Spin conditions in density-matrix bounds: hydrazoic acid (HNNN) with N2–N3 at 1.6 Å, (8e, 7o)

The model geometry is planar Cs, with these bond lengths in Å: N1–N2 1.23; N2–N3 1.13; N1–H 0.99. Angles: N1–N2–N3 180°, H–N1–N2 116°. From there N2–N3 is set to 1.6 Å, the pieces moving rigidly. H is the Coulomb Hamiltonian of 8 electrons in the 7 natural orbitals of a CASSCF/def2-SVP solution, averaged equally over ³A″ and ¹A′, with 7 inner orbitals (7 a′) kept full. This finite model is defined by its integrals in double precision, and its lower bounds say nothing about the continuum.

Orbitals (Cs labels; main atomic weights):
1 (a′): σ(N2–N3); N3 2p 34%, N2 2p 31%, N2 2s 28%
2 (a″): π(N1–N2); N2 2p 53%, N1 2p 44%
3 (a′): in-plane π(N2–N3); N3 2p 49%, N2 2p 44%
4 (a″): π on N3; N3 2p 82%, N1 2p 15%
5 (a′): in-plane π*(N2–N3); N3 2p 50%, N2 2p 41%
6 (a″): π*(N–N); N2 2p 45%, N1 2p 40%
7 (a′): σ*(N2–N3); N3 2p 64%, N2 2s 18%

The determinant Φ with occupations |2221100⟩ and unpaired spins up lies at −163.4850 hartree. E is H's lowest triplet eigenvalue, in millihartree (mEh) from there, and −E will be called the correlation energy. How much does each way of imposing the spin tighten the lower bound, and can the bounds order the triplet and the singlet of this H?

Energy bounds are rounded outwards (lower ones down, upper ones up). The gaps and percentages that follow come from the printed numbers.

⟨H⟩ is linear in the one- and two-electron density matrices (the moments), so its minimum under conditions that every state obeys is a lower bound, here certified in interval arithmetic. The minimizing moments are called the optimum. With annihilators a, occupations n = a†a and their total N, ⟨B†B⟩ ≥ 0 for any linear combination B of monomials aa (D), a†a† (Q) or a†a (G). For aaa (T1) or a†aa (T2), the three-electron terms cancel in ⟨B†B + BB†⟩ ≥ 0. T2′ is ⟨B†B + CC†⟩ ≥ 0, where C is of type a†aa and B adds single annihilators to it.

Full CI (300 ³A″ functions) gives a state Ψ with the leading weights |2221100⟩ 0.864, |2021120⟩ 0.031, |1211201⟩ 0.024, |2121110⟩ 0.016, |0221102⟩ 0.0095, |2220110⟩ 0.0091 and occupations 1.935, 1.887, 1.950, 0.988, 1.040, 0.131, 0.068. Another triplet lies only about 25 mEh higher, so an optimum may resemble a mixture of states more than Ψ. Ψ proves E ≤ −136.146 and is numerically exact, so a lower bound's gap to that is its own slack. The lowest singlet (¹A′, led by |2222000⟩ 0.780, |2202200⟩ 0.069) is at most −190.780, the lowest quintet (⁵A′, led by |2211110⟩ 0.860, |2112110⟩ 0.046) is at most −8.1 and the lowest septet (⁷A″, led by |2111111⟩ 0.997, |1111112⟩ 0.0025) is at most 218.5.

With only ⟨X(N − 8)⟩ = 0, for X = 1 or a†a, every spin is admitted, so the singlet caps the bound at −190.780. ⟨X(S_z − 1)⟩ = 0 admits every S ≥ 1. ⟨S²⟩ = 2 on spin-averaged moments admits mixtures, such as 2/3 singlet and 1/3 quintet (2/3×0 + 1/3×6 = 2). Those trial states give 2/3×(−190.780) + 1/3×(−8.1) ≈ −129.9, which is above E, so this mixture does no harm. One can also fix ⟨S²⟩ together with any S_z of the triplet. In the top component, S_z = 1, which is Ψ's and has 5 ↑ and 3 ↓ electrons, ⟨S₋S₊⟩ = 2 − 1×2 = 0, so ⟨XS₊⟩ = 0 as well.

Lower bounds on E, with gaps over the correlation energy:
imposed | moments | DQG | DQG+T1 | DQG+T1+T2′ | seconds | ⟨S²⟩ at DQG
no spin | 353 | −221.2 (62%) | −208.8 (53%) | −194.7 (43%) | 0.09/0.2/1.3 | 0.14
S², averaged | 353 | −191.8 (41%) | −166.7 (22%) | −155.47 (14%) | 0.08/0.2/1.4 | 2.00
S_z = 1 alone | 903 | −155.75 (14%) | −143.93 (5.7%) | −137.618 (1.1%) | 0.5/1.2/7.5 | 2.13
S², S_z = 0 | 903 | −191.8 (41%) | −166.0 (22%) | −154.61 (14%) | 0.5/0.8/5.9 | 2.00
S², S_z = 1, S₊ | 903 | −154.60 (14%) | −143.62 (5.5%) | −137.448 (0.96%) | 0.5/1/7.7 | 2.00

The top component closes 67% of the averaged DQG gap. In a true triplet, the projection theorem gives that component's n↑, n↓ = n/2 ± 1/2 ⟨s·S⟩ for an orbital with occupation n and spin s. At the DQG optima (uncertified):
orbital | n↑, n↓ in Ψ | top component | averaged n | averaged ⟨s·S⟩ | implied n↑, n↓
1 | 0.965, 0.970 | 0.961, 0.954 | 1.906 | 0.035 | 0.971, 0.936
2 | 0.949, 0.938 | 0.951, 0.932 | 1.889 | 0.041 | 0.965, 0.924
3 | 0.995, 0.955 | 0.981, 0.782 | 1.716 | 0.238 | 0.977, 0.739
4 | 0.963, 0.025 | 0.943, 0.178 | 1.397 | 0.636 | 1.017, 0.381
5 | 0.996, 0.044 | 0.936, 0.064 | 0.651 | 0.672 | 0.662, −0.011
6 | 0.091, 0.040 | 0.162, 0.052 | 0.267 | 0.208 | 0.238, 0.030
7 | 0.040, 0.029 | 0.066, 0.038 | 0.175 | 0.170 | 0.173, 0.003
No triplet has n₄↑ = 1.017 or n₅↓ = −0.011.

With S_z = 1 alone, the DQG optimum breaks ⟨XS₊⟩ = 0 for X = a†₄↓a₄↑.
term of XS₊ | Ψ | that optimum
a†₁↑a†₄↓a₄↑a₁↓ | −0.002 | 0.003
a†₂↑a†₄↓a₄↑a₂↓ | −0.007 | −0.009
a†₃↑a†₄↓a₄↑a₃↓ | 0.000 | −0.002
n₄↓ − n₄↑n₄↓ | 0.012 | 0.049
a†₄↓a†₅↑a₅↓a₄↑ | −0.004 | 0.010
a†₄↓a†₆↑a₆↓a₄↑ | −0.001 | −0.004
a†₄↓a†₇↑a₇↓a₄↑ | 0.001 | 0.011
sum | −0.001 (0 before rounding) | 0.058

Even in the top component, the DQG optimum violates T1, for example on orbitals 2 [π(N1–N2)], 4 [π on N3] and 6 [π*(N–N)]. For B = a₆↓a₄↓a₂↓ (braces are anticommutators), {B†, B} = n₂↓n₄↓n₆↓ + (1−n₂↓)(1−n₄↓)(1−n₆↓) = 1 − n₂↓ − n₄↓ − n₆↓ + n₂↓n₄↓ + n₂↓n₆↓ + n₄↓n₆↓ has the mean 0.003 in Ψ, but −0.015 in that optimum. Alone, this inequality gives E ≥ −154.22, closing 2.1% of the gap.

There too, the DQG optimum violates T2, for example on orbitals 1 [σ(N2–N3)], 2 [π(N1–N2)], 4 [π on N3], 6 [π*(N–N)] and 7 [σ*(N2–N3)]. Take B₁ = a†₇↓a₆↓a₄↓, B₂ = a†₁↓a₄↓a₂↓ and B₃ = a†₁↓a₆↓a₂↓.
rounded mean of | Ψ | DQG
{B₁†, B₁} = n₄↓n₆↓(1−n₇↓) + (1−n₄↓)(1−n₆↓)n₇↓ = n₇↓ + n₄↓n₆↓ − n₄↓n₇↓ − n₆↓n₇↓ | 0.026 | 0.020
{B₂†, B₂} = (1−n₁↓)n₂↓n₄↓ + n₁↓(1−n₂↓)(1−n₄↓) | 0.040 | 0.015
{B₃†, B₃} = (1−n₁↓)n₂↓n₆↓ + n₁↓(1−n₂↓)(1−n₆↓) | 0.025 | 0.013
{B₁†, B₂} = −[n₄↓ + (1−n₄↓)]a†₁↓a†₆↓a₇↓a₂↓ = −a†₁↓a†₆↓a₇↓a₂↓ | 0.010 | 0.019
{B₁†, B₃} = [n₆↓ + (1−n₆↓)]a†₁↓a†₄↓a₇↓a₂↓ = a†₁↓a†₄↓a₇↓a₂↓ | −0.005 | −0.012
{B₂†, B₃} = [(1−n₁↓)n₂↓ − n₁↓(1−n₂↓)]a†₄↓a₆↓ = −(n₁↓ − n₂↓)a†₄↓a₆↓ | 0.020 | 0.013
For B = B₁ − B₂ + B₃, the last column gives ⟨B†B + BB†⟩ = 0.020 + 0.015 + 0.013 − 2×0.019 − 2×0.012 − 2×0.013 = −0.040, against 0.021 in Ψ. Alone, this 3×3 block gives E ≥ −154.39, closing 1.1% of the gap.

With averaged moments, the DQG optimum violates T1, for example on orbitals 3 [in-plane π(N2–N3)] and 5 [in-plane π*(N2–N3)]. For B = a₅↓a₅↑a₃↑, {B†, B} = n₃↑n₅↑n₅↓ + (1−n₃↑)(1−n₅↑)(1−n₅↓) = 1 − n₃↑ − n₅↑ − n₅↓ + n₃↑n₅↑ + n₃↑n₅↓ + n₅↑n₅↓ has the mean 0.022 in the averaged Ψ, but −0.057 in that optimum.

The singlet is bounded with averaged moments and ⟨S²⟩ = 0. With the top component's bounds and the two trial energies, that encloses its height above the triplet.
conditions | singlet ≥ | at least | at most
DQG | −219.0 | −219.0 − (−136.146) = −82.854 | −190.780 − (−154.60) = −36.180
DQG+T1 | −206.90 | −206.90 − (−136.146) = −70.754 | −190.780 − (−143.62) = −47.160
DQG+T1+T2′ | −194.56 | −194.56 − (−136.146) = −58.414 | −190.780 − (−137.448) = −53.332
DQG proves that the singlet is the lower of the two in these orbitals, and the last rung pins the splitting to a width of 5.082, or 9.3% of the trial energies' difference.